Casimir inequalities for a spin-½ Heisenberg strip with three sites, two triangles and one square per cell

Each cell n ∈ ℤ has spins aₙ, bₙ and cₙ of length ½ (ħ = 1), and

H = Σₙ [2 (aₙ·bₙ + aₙ·bₙ₊₁ + bₙ·aₙ₊₁) + aₙ·cₙ + bₙ·cₙ₊₁ + cₙ·bₙ₊₁].

Bound the ground-state energy per cell, e, in exact rationals by adding angular momenta.

Bounds and percentage ranges are rounded outwards (lower ends down, upper ends up), but a fraction's decimal after ≈ is rounded to the nearest. The gap and percentages come from the printed bounds.

Averaged over n, let x = ⟨aₙ·bₙ⟩, y = ⟨aₙ·cₙ⟩, z = ⟨aₙ·bₙ₊₁ + bₙ·aₙ₊₁⟩/2 and u = ⟨bₙ·cₙ₊₁ + cₙ·bₙ₊₁⟩/2, so that e = 2x + y + 4z + 2u. A block here is two groups of spins, with one coupling inside each and one between them. The pairs in a group of total length A add up to [A(A + 1) − Σs(s + 1)]/2, and groups of lengths A ≥ B have a scalar product in [−B(A + 1), AB]. A block's lowest level, averaged over its images under the lattice's symmetries, is a linear inequality on the means, and a linear program combines these.

Single bonds give x ≥ −3/4, y ≥ −3/4, z ≥ −3/4 and u ≥ −3/4, so e ≥ −3/2 − 3/4 − 3 − 3/2 = −27/4 = −6.75.

Blocks of three spins:
- b₁·(a₁ + a₂) ≥ −½×(1 + 1), so x + z ≥ −1 (the last optimum had −3/2).
- b₂·(c₁ + a₂) ≥ −½×(1 + 1), so x + u ≥ −1 (was −3/2).
- (a₁ + c₁ + b₂)² ≥ 3/4 (spin ½ or more) puts its three pairs' sum at or above (3/4 − 3×3/4)/2, so y + z + u ≥ −3/4 (was −9/4).
- b₂·(a₁ + a₃) ≥ −½×(1 + 1), so z ≥ −1/2 (was −3/4).
Then e = (x + z) + (x + u) + (y + z + u) + 2z ≥ −1 − 1 − 3/4 − 1 = −15/4 = −3.75. An optimal point is x = −1/2, y = 1/4, z = −1/2, u = −1/2.

Blocks of four spins:
- b₂·(a₁ + a₂ + a₃) ≥ −½×(3/2 + 1), so x + 2z ≥ −5/4 (was −3/2).
- b₂·(c₁ + a₂ + c₃) ≥ −½×(3/2 + 1), so x + 2u ≥ −5/4 (was −3/2).
Then e = (3/2)(x + 2z) + (1/2)(x + 2u) + (y + z + u) ≥ −15/8 − 5/8 − 3/4 = −13/4 = −3.25. An optimal point is x = −5/12, y = 1/12, z = −5/12, u = −5/12. Such blocks of five or six gain nothing in x, y, z and u alone.

Bring in the uncoupled p = ⟨aₙ·cₙ₊₁ + cₙ·aₙ₊₁⟩/2 and q = ⟨aₙ·aₙ₊₁⟩, which must cancel in the end:
- With a₁ + c₁ + a₂ of length ½ or 3/2, 3 b₂·(a₁ + c₁ + a₂) + a₁·c₁ + a₁·a₂ + c₁·a₂ is at least −9/4 − 3/4 = −3 or −15/4 + 3/4 = −3, so 3x + y + 3z + 3u + p + q ≥ −3.
- b₂·(a₁ + c₁ + a₂ + a₃) ≥ −½×(2 + 1), so x + 2z + u ≥ −3/2 (was −5/3).
- With a₁ + c₁ of length 0 or 1, −2 a₂·(a₁ + c₁) + a₁·c₁ is at least 0 − 3/4 = −3/4 or −1 + 1/4 = −3/4, so y − 2p − 2q ≥ −3/4.
Then e = (2/9)(3x + y + 3z + 3u + p + q) + (2/3)(x + 2z) + (2/3)(x + 2z + u) + (2/3)(y + z + u) + (1/9)(y − 2p − 2q) ≥ −2/3 − 5/6 − 1 − 1/2 − 1/12 = −37/12 ≈ −3.0833. An optimal point is x = −5/12, y = −1/12, z = −5/12, u = −1/4, p = 1/4, q = 1/12.

Bring in the uncoupled r = ⟨aₙ·cₙ₊₂ + cₙ·aₙ₊₂⟩/2 and t = ⟨aₙ·aₙ₊₂⟩, which must cancel in the end:
- With a₁ + c₁ + a₂ + a₃ of length 0, 1 or 2, 4 b₂·(a₁ + c₁ + a₂ + a₃) + a₁·c₁ + a₁·a₂ + a₁·a₃ + c₁·a₂ + c₁·a₃ + a₂·a₃ is at least 0 − 3/2 = −3/2, −4 − 1/2 = −9/2 or −6 + 3/2 = −9/2, so 4x + y + 8z + 4u + p + 2q + r + t ≥ −9/2.
- With a₁ + c₁ of length 0 or 1, −2 a₃·(a₁ + c₁) + a₁·c₁ is at least 0 − 3/4 = −3/4 or −1 + 1/4 = −3/4, so y − 2r − 2t ≥ −3/4.
- a₁·a₂ ≤ ½×½, so q ≤ 1/4.
Then e = (1/2)(4x + y + 8z + 4u + p + 2q + r + t) + (1/4)(y − 2p − 2q) + (1/4)(y − 2r − 2t) − (1/2)q ≥ −9/4 − 3/16 − 3/16 − 1/8 = −11/4 = −2.75. An optimal point is x = −7/12, y = −5/12, z = −1/4, u = −1/12, p = −1/12, q = 1/4, r = −1/12, t = 1/4.

All two-group blocks of up to six among nine consecutive spins (ordered a₁, b₁, c₁, a₂, …), with 18 unknowns, stay at −11/4. The uncoupled p, q, r and t were picked with hindsight, by trying subsets of the means in this program's certificate.

From above, take products of blocks in which two groups at full length are coupled to their least total spin. The projection theorem gives the moments, and a bond between blocks has their product. Periods of 1, 2 and 3 cells were searched.
- Single spins, repeated every cell: point a₁, c₁ up and b₁ down. Then x = −1/4, y = 1/4, z = −1/4 and u = −1/4, so e ≤ −7/4 = −1.75.
- Pairs: nothing lower was found.
- Up to four spins, repeated every two cells: couple a₁ + a₂ (spin 1) with b₁ + b₂ (spin 1) to a singlet, so that, for example, ⟨a₁·b₁⟩ = −1/2; point c₁, c₂ up. Then x = −1/2, y = 0, z = (−2×1/2 + 2×0)/4 = −1/4 and u = 0, so e ≤ −2.

Numerically, locally translation-invariant density matrices on 11 spins certify e ≥ −2.563 (1 s for the best cluster tried), and a matrix-product state of bond dimension 32 certifies e ≤ −2.497 (1 s). The gap between the rational bounds −11/4 and −2 is 0.750, about 30% of |e| ≈ 2.497. By the numerical bounds, the rational lower bound's own error is 24 to 34% of that gap.

The matrix-product state has x = −0.3986, y = 0.2011, z = −0.3465, u = −0.2576, p = 0.1928, q = 0.2212, r = 0.1866 and t = 0.1770 (uncertified). Its excess over −11/4, which includes its own error, is the sum of each inequality's slack times its multiplier:

inequality | slack | multiplier | product
4x + y + 8z + 4u + p + 2q + r + t ≥ −9/2 | 0.3031 | 1/2 | 0.1516
y − 2p − 2q ≥ −3/4 | 0.1231 | 1/4 | 0.0308
y − 2r − 2t ≥ −3/4 | 0.2239 | 1/4 | 0.0560
q ≤ 1/4 | 0.0288 | 1/2 | 0.0144

These products, from the rounded means, add up to 0.2528.

With coupling J on the y and u bonds, e = 2x + Jy + 4z + 2Ju. Keep to coupled pairs. Other blocks then matter too:
- c₂·(b₁ + a₂ + b₃) ≥ −½×(3/2 + 1), so y + 2u ≥ −5/4.

J | optimal x, y, z, u | e ≥
0 to 4 | −3/4, −1/4, −1/4, −1/4 | −5/2 − (3/4)J
4 to 8 | −1/2, −1/2, 1/8, −3/8 | −1/2 − (5/4)J